Certifying the spin gap of a C₁₂H₁₀ hydrocarbon with one pentagon and one heptagon in the extended Hubbard model

The molecule is C₁₂H₁₀, with the SMILES C=CC1=CC=C2C=CC=C2C=C1. Its 12 carbons, numbered in that order, have one π orbital each, and the 13 bonds are 1–2–…–12, 3–12 and 6–10. The Hamiltonian is H = −Σ tᵢⱼhᵢⱼ + U Σ nᵢ↑nᵢ↓ + V Σ (nᵢ − 1)(nⱼ − 1), where hᵢⱼ = Σσ (c†ᵢσ cⱼσ + h.c.) hops along a bond. The hopping tᵢⱼ is 1.1 on 1–2, 0.9 on 2–3 and 6–10, and 1 on the other bonds, with U = 3 and V = 0.5 on the bonds.

For 12 π electrons in this finite lattice model, E(S) is the lowest energy with total spin S. Which spin lies lowest, and by how much?

Bounds are rounded outwards (lower ones down, upper ones up). Gaps and percentages come from the rounded numbers.

The Hückel levels are −2.291, −1.864, −1.374, −1.159, −0.741, −0.491, 0.351, 0.728, 1.117, 1.659, 2.027 and 2.037, so 12 free electrons close a shell below a gap of 0.842. Atom by atom, the frontier orbitals are (0, 0, 0, 0.34, 0.17, −0.26, −0.53, 0, 0.53, 0.26, −0.17, −0.34) at −0.491 and (0.41, −0.13, −0.45, 0.14, 0.40, −0.28, −0.05, 0.30, −0.05, −0.28, 0.40, 0.14) at 0.351. The odd ring on atoms 6, 7, 8, 9 and 10 puts the graph outside Lieb's theorem. The table has the first four of the seven possible spins.

S | multiplets | free electrons | E(S) ≤ (Lanczos vector)
0 | 226,512 | −15.84 | −9.438
1 | 382,239 | −15.00 | −8.847
2 | 196,625 | −13.53 | −7.876
3 | 44,044 | −11.25 | −6.483

The trial states suggest Δ = E(1) − E(0) ≈ 0.591, but a positive lower bound on Δ needs a lower bound on E(1) above −9.438. We minimize ⟨H⟩ over moments for which ⟨A†B⟩ is a positive semidefinite matrix, and verify the dual solution in interval arithmetic. The sector enters as ⟨A†Z⟩ = 0 for Z = Σnᵢ − 12 and the total Sᶻ − S and S⁺, which annihilate a multiplet's top state. Moments are averaged over the symmetry (4↔12, 5↔11, 6↔10, 7↔9). Rung 0 draws A and B from 1, cᵢσ, nᵢ, nᵢ↑nᵢ↓, cᵢ↑cᵢ↓ and the spins Sᵢ, and each later rung adds a family, all together with adjoints, spin-rotated images and i ↔ j.

rung | added | moments | seconds | E(0) ≥ | E(1) ≥ | Δ ≥ | Δ ≤
0 | – | 278 and 506 | 0.7 | −15.699 | −14.888 | −5.450 | 6.852
1 | nᵢ↓cᵢ↑ on the 12 atoms | 388 and 726 | 1 | −11.163 | −10.683 | −1.245 | 2.316
2 | c†ᵢσ cⱼσ′ and cᵢσ cⱼσ′ on the 13 bonds | 886 and 2046 | 13 | −10.436 | −9.906 | −0.468 | 1.589
3 | Sᶻᵢcⱼ↑ + S⁻ᵢcⱼ↓ on the 13 bonds | 1281 and 2836 | 23 | −10.005 | −9.550 | −0.112 | 1.158
4 | nᵢcⱼ↑ on the 13 bonds | 1928 and 4148 | 60 | −9.868 | −9.406 | 0.032 | 1.021

Rung 4 is the first to prove Δ > 0, and the last bracket is 167% as wide as the expected gap. For the other spins, rung 2 without the condition on S⁺ gives E(S) ≥ −8.755 for all S ≥ 2. So the ground state is a singlet, and these bounds put every other spin at least 0.032 higher. The differences of each rung's two lower bounds, 0.480, 0.530, 0.455 and 0.462 from rung 1 on, are only estimates. At rung 2, a rotation-invariant mixture with only ⟨S²⟩ ≥ 2 has 886 moments and gives E(1) ≥ −10.382, a loss of 0.476. Keeping Sᶻ = 1 but dropping the condition on S⁺ gives −9.908, a loss of 0.002.

Some uncertified moments at rung 4, beside the symmetry-averaged trial states', are:

moment | S = 0, optimum | S = 0, trial | S = 1, optimum | S = 1, trial
⟨Sᶻ₁⟩ | 0.000 | 0.000 | 0.099 | 0.082
⟨Sᶻ₂⟩ | 0.000 | 0.000 | −0.012 | −0.019
⟨Sᶻ₃⟩ | 0.000 | 0.000 | 0.096 | 0.093
⟨Sᶻ₄⟩ | 0.000 | 0.000 | 0.084 | 0.100
⟨Sᶻ₅⟩ | 0.000 | 0.000 | 0.091 | 0.086
⟨Sᶻ₆⟩ | 0.000 | 0.000 | 0.073 | 0.081
⟨Sᶻ₇⟩ | 0.000 | 0.000 | 0.133 | 0.096
⟨Sᶻ₈⟩ | 0.000 | 0.000 | 0.054 | 0.117
⟨h₁₂⟩ | 1.607 | 1.652 | 1.510 | 1.566
⟨h₂₃⟩ | 0.702 | 0.627 | 0.799 | 0.731
⟨h₃₄⟩ | 1.077 | 1.107 | 0.980 | 0.963
⟨h₄₅⟩ | 1.205 | 1.187 | 1.155 | 1.087
⟨h₅₆⟩ | 1.091 | 1.141 | 1.013 | 1.029
⟨h₆₇⟩ | 1.094 | 1.146 | 0.950 | 1.051
⟨h₆,₁₀⟩ | 0.631 | 0.487 | 0.780 | 0.515
⟨h₇₈⟩ | 1.155 | 1.162 | 1.107 | 1.022
electrons per orbital at −0.741 | 1.764 | 1.805 | 1.616 | 1.454
electrons per orbital at −0.491 | 1.653 | 1.813 | 1.288 | 1.462
electrons per orbital at 0.351 | 0.371 | 0.204 | 0.727 | 0.607
electrons per orbital at 0.728 | 0.225 | 0.189 | 0.389 | 0.523

For other values of V the first rungs give these lower bounds on Δ.

V | E(0) ≤ | E(1) ≤ | difference | rung 1 | rung 2
0 | −8.682 | −8.161 | 0.521 | −0.559 | −0.484
0.375 | −9.235 | −8.665 | 0.570 | −1.059 | −0.473
0.75 | −9.877 | −9.240 | 0.637 | −1.650 | −0.460
1.5 | −11.596 | −10.846 | 0.750 | −3.229 | −0.516
3 | −20.075 | −18.442 | 1.633 | −5.683 | −0.811